Bosons with frustrated hopping on the maple-leaf lattice at fixed chemical potential: moment bootstrap

Each site of the infinite maple-leaf lattice (the 3.3.3.3.6 tiling, whose bonds form disjoint hexagons, disjoint triangles and dimers) holds any number of bosons, n = b†b. A site has 2 hexagon bonds, 2 triangle bonds and 1 dimer bond.
H = Σ_hexagon (b_i†b_j + h.c.) + 2 Σ_triangle (b_i†b_j + h.c.) + 2 Σ_dimer (b_i†b_j + h.c.) + 10 Σ n_i(n_i − 1) − Σ n_i.
Bound e, the lowest energy per site over all particle numbers.

Bounds and proved ranges are rounded outwards (lower ends down, upper ends up). Gaps come from the rounded bounds.

For a first lower bound, dropping (b_i + b_j)†(b_i + b_j) ≥ 0 from every bond leaves 10n(n − 1) − 9n on each site. For n = 0, 1, 2, … this convex function starts 0, −9, 2, 33, so e ≥ −9.

Trial states give the upper bounds −1.70 from a mean-field product with ⟨n⟩ = 0.68 to 0.69 and |⟨b⟩| = 0.58 to 0.62; −1.87 from a product of clusters of 4 sites.

The bootstrap works with the moments of a large periodic lattice's ground state, which stays a ground state when averaged over the space group, complex conjugation and the global phase. Let 1 be a neighbour of site 0 across a hexagon bond, 2 be a neighbour across a triangle bond and 3 be a neighbour across a dimer bond, and average over the choices. Then
e = −⟨n⟩ + 10⟨b†²b²⟩ + 2⟨b₀†b₁⟩ + 4⟨b₀†b₂⟩ + 2⟨b₀†b₃⟩.
Minimizing this under constraints that the ground state obeys gives a lower bound. For any operators O, the matrix ⟨O†O′⟩ is positive (positivity), and ⟨[H, O]⟩ = 0 (stationarity). As no O can lower the energy, the matrix G(O, O′) = ½⟨O†[H, O′] + O′†[H, O]⟩ is positive too (stability). For example,
G(b, b) = ⟨n⟩ − 20⟨b†²b²⟩ − 2⟨b₀†b₁⟩ − 4⟨b₀†b₂⟩ − 2⟨b₀†b₃⟩
G(b†, b†) = −1 + 39⟨n⟩ + 20⟨b†²b²⟩ + 2⟨b₀†b₁⟩ + 4⟨b₀†b₂⟩ + 2⟨b₀†b₃⟩
G(n, n) = −2⟨b₀†b₁⟩ − 4⟨b₀†b₂⟩ − 2⟨b₀†b₃⟩
G(b², b²) = −18⟨b†²b²⟩ − 40⟨b†³b³⟩ − 4⟨b₀†²b₀b₁⟩ − 8⟨b₀†²b₀b₂⟩ − 4⟨b₀†²b₀b₃⟩
G(b†b², b†b²) = −19⟨b†²b²⟩ − 59⟨b†³b³⟩ − 20⟨b†⁴b⁴⟩ − 4⟨b₀†²b₀b₁⟩ − 8⟨b₀†²b₀b₂⟩ − 4⟨b₀†²b₀b₃⟩ − 2⟨b₀†³b₀²b₁⟩ − 4⟨b₀†³b₀²b₂⟩ − 2⟨b₀†³b₀²b₃⟩
G(b†², b†²) = 36 + 312⟨n⟩ + 258⟨b†²b²⟩ + 40⟨b†³b³⟩ + 8⟨b₀†b₁⟩ + 16⟨b₀†b₂⟩ + 8⟨b₀†b₃⟩ + 4⟨b₀†²b₀b₁⟩ + 8⟨b₀†²b₀b₂⟩ + 4⟨b₀†²b₀b₃⟩
G(b, b†b²) = −19⟨b†²b²⟩ − 20⟨b†³b³⟩ − 2⟨b₀†²b₀b₁⟩ − 4⟨b₀†²b₀b₂⟩ − 2⟨b₀†²b₀b₃⟩

The first rung is positivity for the operators 1, b₀², b₀³, and b, b† and n on site 0 and its 5 neighbours. Later rungs add stationarity and stability, which grow with the moments in use, and these groups of operators with their adjoints (not counting any that the first rung has):
hops (10 operators): b_i†b_j, n_j on bonds at site 0
far (48 operators): b within three steps
cubics (52 operators): b_i, n_i b_i, n_i b_j, b_i†b_j² on the hops' bonds
pairs (21 operators): b_i², b_i b_j there
quartics (31 operators): b_i†²b_i², b_i†²b_i b_j, n_i n_j there
integers: ⟨O†(n₀ − m)(n₀ − m − 1)O′⟩ is positive, for m = 0…3 and O of degree 2 or less
Each dual certificate is checked in interval arithmetic. Its residual is controlled by a priori bounds ⟨b†ᵏbᵏ⟩ ≤ 1.5, 0.66, 0.47, 0.37, … for k = 1, 2, …, which follow from G(bᵏ, bᵏ) ≥ 0.

Each row keeps the earlier constraints. Where there was a choice, the first column shows the gap that each candidate would leave, and the best was taken. Gaps to −1.87 are relative to the size of the best trial state's hopping energy, which is 1.47.
gap if added | added | moments | largest matrix | e ≥ | gap | seconds (other candidates excluded)
– | first rung | 19 | 7 | −5.01 | 214% | 0.02
– | stationarity and stability | 42 | 7 | −5.01 | 214% | 0.02
hops 131%, far 214%, cubics 56%, pairs 214%, quartics 214%, integers 213% | cubics | 278 | 32 | −2.69 | 56% | 0.1
hops 55%, far 52%, pairs 53%, quartics 55%, integers 51% | integers | 467 | 32 | −2.62 | 51% | 0.3
hops 51%, far 47%, pairs 50%, quartics 50% | far | 994 | 56 | −2.56 | 47% | 2
hops 47%, pairs 46%, quartics 46% | quartics | 1169 | 56 | −2.54 | 46% | 2
hops 43%, pairs 45% | hops | 4377 | 56 | −2.50 | 43% | 73
– | pairs | 4377 | 56 | −2.50 | 43% | 71
The last rung has 578 stationarity equations. Its gap is 103% without stability, 54% without cubics, 48% without far, 46%* without quartics, 45% without hops, 44% without integers, 44% without stationarity and still 43% without pairs. An asterisk means that the solver stalled short of the optimum, and the entry is the best that was certified with those constraints or some of them.

Some optimal moments of the first and last rungs follow. They are uncertified, and quantities at an optimum use their unrounded values. Extremizing a moment on the last rung, with the energy held below the best trial state's, proves a range for it. A dash marks a first-rung moment that isn't in e, or a range that wasn't calculated.
moment | first rung | last rung | proved range
⟨n⟩ | 1.00 | 0.73 | 0.48 to 1.01
⟨b†²b²⟩ | 0.000 | 0.034 | 0.002 to 0.082
⟨b₀†b₁⟩ | −0.50 | −0.23 | −0.47 to 0.26
⟨b₀†b₂⟩ | −0.500 | −0.269 | –
⟨b₀†b₃⟩ | −0.500 | −0.288 | –
⟨n₀n₁⟩ | – | 0.496 | –
⟨b†³b³⟩ | – | 0.002 | –
At the last optimum, G(b, b†b²)² ≤ G(b, b) G(b†b², b†b²) reads 0.211² ≤ 2.15 × 0.236. The bounds leave open whether the density is exactly 1. Maximizing e under the same constraints, with no trial state, gives e ≤ −1.27. In all, −2.50 ≤ e ≤ −1.87. Fitted to the last rung's moments, the operator A ≈ b₀ + 1.96n₀b₀ + 0.35 Σ_hexagon b_j + 0.72 Σ_triangle b_j + 0.67 Σ_dimer b_j − 0.076n₀ Σ_hexagon b_j − 0.2n₀ Σ_triangle b_j − 0.18n₀ Σ_dimer b_j + 0.058 Σ_hexagon n_j b_j + 0.48 Σ_triangle n_j b_j + 0.47 Σ_dimer n_j b_j has ⟨A†A⟩ = 0.0020 before rounding, against 0.73 for its first term alone, so its square is a nearly tight constraint.

With stationarity, stability, cubics, integers and far added, at other chemical potentials:
coefficient of Σ n | e ≥ | trial state's e | ⟨n⟩
−6 | −7.22 | −6.60 | 0.83 to 1.10
−11 | −12.35 | −11.60 | 0.93 to 1.31